Testing 14 moments of two boson modes

The a are boson annihilation operators. Does any state have these means?
  (a) ⟨a₁⟩ = −0.3, ⟨a₂⟩ = −0.2, ⟨a₁a₂⟩ = −0.6, ⟨a₁a₂²⟩ = 0.4, ⟨a₁†a₁⟩ = 0.8, ⟨a₂†a₂⟩ = 0.6, ⟨a₁²a₂²⟩ = 0, ⟨a₁†a₁²⟩ = −0.3, ⟨a₁†a₁a₂⟩ = −0.6, ⟨a₁†²a₁²⟩ = 0.8, ⟨a₂†²a₂²⟩ = 0.4, ⟨a₁†a₁²a₂⟩ = 0, ⟨a₂†a₁a₂²⟩ = 0.1, ⟨a₁†a₂†a₁a₂⟩ = 0.5
  (b) ⟨a₁⟩ = 0.2, ⟨a₂⟩ = −0.05, ⟨a₁a₂⟩ = −0.3, ⟨a₁a₂²⟩ = −0.3, ⟨a₁†a₁⟩ = 0.8, ⟨a₂†a₂⟩ = 0.95, ⟨a₁²a₂²⟩ = 0.5, ⟨a₁†a₁²⟩ = 0.6, ⟨a₁†a₁a₂⟩ = 0.05, ⟨a₁†²a₁²⟩ = 0.2, ⟨a₂†²a₂²⟩ = 0.1, ⟨a₁†a₁²a₂⟩ = 0.2, ⟨a₂†a₁a₂²⟩ = −0.2, ⟨a₁†a₂†a₁a₂⟩ = 0.35
  (c) ⟨a₁⟩ = 0.28, ⟨a₂⟩ = −0.04, ⟨a₁a₂⟩ = 0.12, ⟨a₁a₂²⟩ = 0, ⟨a₁†a₁⟩ = 0.24, ⟨a₂†a₂⟩ = 0.84, ⟨a₁²a₂²⟩ = 0, ⟨a₁†a₁²⟩ = 0.08, ⟨a₁†a₁a₂⟩ = 0.04, ⟨a₁†²a₁²⟩ = 0.16, ⟨a₂†²a₂²⟩ = 0.64, ⟨a₁†a₁²a₂⟩ = 0, ⟨a₂†a₁a₂²⟩ = 0, ⟨a₁†a₂†a₁a₂⟩ = 0.04
  (d) ⟨a₁⟩ = 0.08, ⟨a₂⟩ = −0.08, ⟨a₁a₂⟩ = 0.16, ⟨a₁a₂²⟩ = 0, ⟨a₁†a₁⟩ = 0.84, ⟨a₂†a₂⟩ = 0.8, ⟨a₁²a₂²⟩ = 0, ⟨a₁†a₁²⟩ = 0.16, ⟨a₁†a₁a₂⟩ = −0.08, ⟨a₁†²a₁²⟩ = 0.64, ⟨a₂†²a₂²⟩ = 0.64, ⟨a₁†a₁²a₂⟩ = 0, ⟨a₂†a₁a₂²⟩ = 0, ⟨a₁†a₂†a₁a₂⟩ = 0.16

(a) For A = x₁·a₁† + x₂·a₁†² + x₃·a₁†a₂ + x₄·a₂² with real x, every state has ⟨A†A⟩ = xᵀMx ≥ 0. Here Mᵢⱼ is the real part of ⟨Oᵢ†Oⱼ⟩, for the operators O in A. The given means are real, so the adjoint of each operator has the same mean:
  M₁₁ = 1 + ⟨a₁†a₁⟩; M₁₂ = 2⟨a₁⟩ + ⟨a₁†a₁²⟩; M₁₃ = ⟨a₂⟩ + ⟨a₁†a₁a₂⟩; M₁₄ = ⟨a₁a₂²⟩
  M₂₂ = 2 + 4⟨a₁†a₁⟩ + ⟨a₁†²a₁²⟩; M₂₃ = 2⟨a₁a₂⟩ + ⟨a₁†a₁²a₂⟩; M₂₄ = ⟨a₁²a₂²⟩
  M₃₃ = ⟨a₂†a₂⟩ + ⟨a₁†a₂†a₁a₂⟩; M₃₄ = ⟨a₂†a₁a₂²⟩
  M₄₄ = ⟨a₂†²a₂²⟩
With the given numbers, M = [[1.8, −0.9, −0.8, 0.4], [−0.9, 6, −1.2, 0], [−0.8, −1.2, 1.1, 0.1], [0.4, 0, 0.1, 0.4]]. No principal 2 × 2 minor is negative. Completing squares,
  10xᵀMx = (1/4)(4x₁ + x₃ + 4x₄)² + (1/14)(14x₁ − 9x₂ − 9x₃)² + (1/3892)(−498x₂ + 139x₃)² − (2643/278)x₂².

The squared forms are independent, so a negative coefficient makes xᵀMx negative for some x, and no state has these means. For example, A = 2a₁† + 3a₁†a₂ + a₁†² − 3a₂² demands 6 + 8⟨a₁⟩ + 12⟨a₂⟩ + 12⟨a₁a₂⟩ + 8⟨a₁†a₁⟩ + 9⟨a₂†a₂⟩ − 12⟨a₁a₂²⟩ + 12⟨a₁†a₁a₂⟩ + 4⟨a₁†a₁²⟩ − 18⟨a₂†a₁a₂²⟩ − 6⟨a₁²a₂²⟩ + 9⟨a₁†a₂†a₁a₂⟩ + 6⟨a₁†a₁²a₂⟩ + ⟨a₁†²a₁²⟩ + 9⟨a₂†²a₂²⟩ ≥ 0, but 6 + 8·(−0.3) + 12·(−0.2) + 12·(−0.6) + 8·0.8 + 9·0.6 − 12·0.4 + 12·(−0.6) + 4·(−0.3) − 18·0.1 + 9·0.5 + 0.8 + 9·0.4 = −0.3.

(b) With the given numbers, M = [[1.8, 1, 0, −0.3], [1, 5.4, −0.4, 0.5], [0, −0.4, 1.3, −0.2], [−0.3, 0.5, −0.2, 0.1]]. Completing squares,
  10xᵀMx = (1/13)(−4x₂ + 13x₃ − 2x₄)² + (1/13)(−13x₁ + 19x₂ + 3x₄)² + (1/5)(5x₁ + 29x₂)² − (716/5)x₂².

No state has these means: A = a₁† + a₁†a₂ − a₁†² + 5a₂² demands 3 − 4⟨a₁⟩ + 2⟨a₂⟩ − 4⟨a₁a₂⟩ + 5⟨a₁†a₁⟩ + ⟨a₂†a₂⟩ + 10⟨a₁a₂²⟩ + 2⟨a₁†a₁a₂⟩ − 2⟨a₁†a₁²⟩ + 10⟨a₂†a₁a₂²⟩ − 10⟨a₁²a₂²⟩ + ⟨a₁†a₂†a₁a₂⟩ − 2⟨a₁†a₁²a₂⟩ + ⟨a₁†²a₁²⟩ + 25⟨a₂†²a₂²⟩ ≥ 0, but 3 − 4·0.2 + 2·(−0.05) − 4·(−0.3) + 5·0.8 + 0.95 + 10·(−0.3) + 2·0.05 − 2·0.6 + 10·(−0.2) − 10·0.5 + 0.35 − 2·0.2 + 0.2 + 25·0.1 = −0.2.

(c) With the given numbers, M = [[1.24, 0.64, 0, 0], [0.64, 3.12, 0.24, 0], [0, 0.24, 0.88, 0], [0, 0, 0, 0.64]]. Completing squares,
  25xᵀMx = 16x₄² + (2/11)(3x₂ + 11x₃)² + (1/31)(31x₁ + 16x₂)² + (23224/341)x₂².

No square has a negative coefficient, which proves nothing by itself. But the means are those of (3 + a₁† + 2a₂† + a₁†a₂† + a₁†² − 2a₂†²)|0⟩, of squared norm 25.

(d) With the given numbers, M = [[1.84, 0.32, −0.16, 0], [0.32, 6, 0.32, 0], [−0.16, 0.32, 0.96, 0], [0, 0, 0, 0.64]]. Completing squares,
  25xᵀMx = 16x₄² + (2/3)(−x₁ + 2x₂ + 6x₃)² + (2/51)(34x₁ + 7x₂)² + (2472/17)x₂².

The means pass, and are those of (2 − a₁† + 2a₁†a₂† − 2a₁†² − 2a₂†²)|0⟩, of squared norm 25.